Freezing one spin at a time: a lower bound for a 12-site piece of the triangular lattice in the attractive Hubbard model

The sites, with one orbital each, lie on a triangular grid:

         1
   2   3   4   5
 6   7       8   9
      10  11
        12

The 18 nearest-neighbour bonds are 2–3–4–5, 6–7, 8–9, 10–11–12, 1–3, 1–4, 2–6, 2–7, 3–7, 4–8, 5–8, 5–9, 7–10, 8–11 and 10–12. The Hamiltonian is H = −t Σ hᵢⱼ + U Σ nᵢ↑nᵢ↓, where hᵢⱼ = Σσ (c†ᵢσ cⱼσ + h.c.) hops along a bond. Here t = −1 and U = −4, so energies are in units of |t|.

We bound E₀, the lowest energy of this finite lattice model with 14 electrons, from below using only 12×12 matrices.

Bounds are rounded outwards (lower ones down, upper ones up), unless marked “about”. Gaps and percentages come from the printed numbers.

The one-electron levels are −2.204, −1.791, −1.594, −1.377, −0.714, −0.583, −0.479, −0.236, 1.161, 2.087, 2.513 and 3.216, so 14 free electrons close a shell below a gap of 0.243. Minimizing the one-body part and the interaction separately gives about −45.48. From above, the best determinant found gives −35.249 and a Lanczos vector of spin 0 over 627,264 determinants gives E₀ ≤ −37.167, a correlation energy of 1.918.

Every multiplet has a state with seven electrons of each spin. Write H = H↑ + H↓, where H↑ has the up spins' one-body terms and half of the interaction. The down electrons don't move in H↑ (a Falicov–Kimball model), so its minimum is found by freezing them on seven sites, lowering those by 2, and filling the lowest seven levels. H↓ has the same minimum. There are 792 patterns, in 406 symmetry classes, and all were bounded in interval arithmetic in 0.02 s. These are the lowest eight and the highest two. A bond is cut if just one of its ends holds a frozen electron.

frozen on | equivalent patterns | bonds cut | moving electrons there | energy ≥
{1, 2, 5, 7, 8, 10, 12} | 2 | 13 | 5.71 | −18.9692
{1, 3, 5, 6, 7, 8, 12} | 2 | 13 | 5.73 | −18.8834
{3, 4, 6, 7, 8, 9, 12} | 1 | 12 | 5.69 | −18.8806
{1, 2, 5, 7, 8, 10, 11} | 1 | 12 | 5.68 | −18.8778
{1, 2, 3, 5, 8, 10, 12} | 2 | 13 | 5.70 | −18.8555
{2, 3, 5, 6, 8, 10, 12} | 2 | 13 | 5.75 | −18.8541
{1, 2, 3, 5, 7, 8, 12} | 2 | 12 | 5.63 | −18.8114
{2, 3, 4, 8, 9, 10, 12} | 2 | 12 | 5.70 | −18.8052
{1, 3, 4, 5, 8, 9, 10} | 2 | 6 | 5.11 | −17.9114
{1, 3, 4, 7, 10, 11, 12} | 2 | 6 | 5.02 | −17.8569

With {1, 2, 5, 7, 8, 10, 12} frozen, the filled levels are −3.710, −3.263, −2.916, −2.872, −2.579, −2 and −1.629, and the next is −0.513. Before rounding, the filled levels add up to the table's first energy, so E₀ ≥ 2×(−18.9692) = −37.9384. That closes 91% of the distance from −45.48 to the upper bound and leaves 40% of the correlation energy.

Nothing yet makes the frozen and the moving electrons share one density, as the two spins do at Sᶻ = 0 in any multiplet. Adding Σ wᵢ(nᵢ↑ − nᵢ↓) to H↑ and subtracting it from H↓ leaves H unchanged, and keeps the halves mirror images. A moving electron now pays wᵢ and a frozen one −wᵢ. The table gives mean densities per spin and site for the pattern above, each rounded on its own, and tuned values of w, with w₁ = 0.

equivalent sites | frozen | moving | trial state | w
1 | 1 | 0.88 | 0.58 | 0
2, 5 | 1 | 0.81 | 0.65 | −0.28
3, 4 | 0 | 0.28 | 0.59 | −0.19
6, 9 | 0 | 0.19 | 0.52 | −0.06
7, 8 | 1 | 0.77 | 0.59 | −0.36
10, 11 | 1/2 | 0.58 | 0.52 | −0.13
12 | 1 | 0.85 | 0.67 | −0.15

lowest patterns now | bonds cut | filled levels' sum ≥ | Σw over the pattern | energy ≥
{1, 2, 3, 5, 6, 10, 11} | 12 | −19.9065 | −1.07 | −18.8365
{2, 3, 4, 5, 6, 10, 11} | 12 | −20.0957 | −1.26 | −18.8357
{1, 2, 3, 5, 8, 10, 12} | 13 | −20.2251 | −1.39 | −18.8351
{2, 3, 4, 6, 9, 10, 11} | 13 | −19.8742 | −1.04 | −18.8342
{1, 2, 5, 7, 8, 10, 12} | 13 | −20.3939 | −1.56 | −18.8339
{3, 4, 6, 7, 8, 9, 12} | 12 | −20.2035 | −1.37 | −18.8335

So E₀ ≥ 2×(−18.8365) = −37.6730, and the gap shrinks by 34%, to 26% of the correlation energy. For other U and electron numbers N the same steps give:

U | N | a lowest pattern at w = 0 | bonds cut | E₀ ≥ | with tuned w | E₀ ≤ (determinant)
0.5 | 14 | {3, 6, 7, 8, 9, 10, 11} | 10 | −15.631 | −15.543 | −15.420
2 | 14 | {1, 2, 5, 7, 8, 10, 11} | 12 | −10.570 | −10.393 | −9.380
4 | 14 | {1, 2, 5, 7, 8, 10, 11} | 12 | −4.696 | −4.455 | −2.113
8 | 14 | {3, 5, 6, 7, 8, 10, 11} | 11 | 5.385 | 5.749 | 9.116
16 | 14 | {3, 5, 6, 7, 8, 10, 11} | 11 | 23.028 | 23.474 | 26.869
−4 | 8 | {2, 5, 7, 8} | 10 | −23.849 | −23.344 | −21.629
−4 | 10 | {2, 5, 7, 8, 12} | 12 | −28.815 | −28.316 | −26.350
−4 | 12 | {1, 2, 5, 7, 8, 12} | 14 | −33.572 | −33.138 | −30.978
−4 | 16 | {1, 2, 3, 5, 6, 8, 10, 12} | 13 | −42.100 | −41.976 | −39.553
−4 | 18 | {1, 2, 3, 5, 6, 8, 9, 10, 12} | 11 | −45.005 | −44.664 | −43.004
−4 | 20 | {1, 2, 3, 4, 5, 6, 9, 10, 11, 12} | 8 | −46.851 | −46.389 | −45.364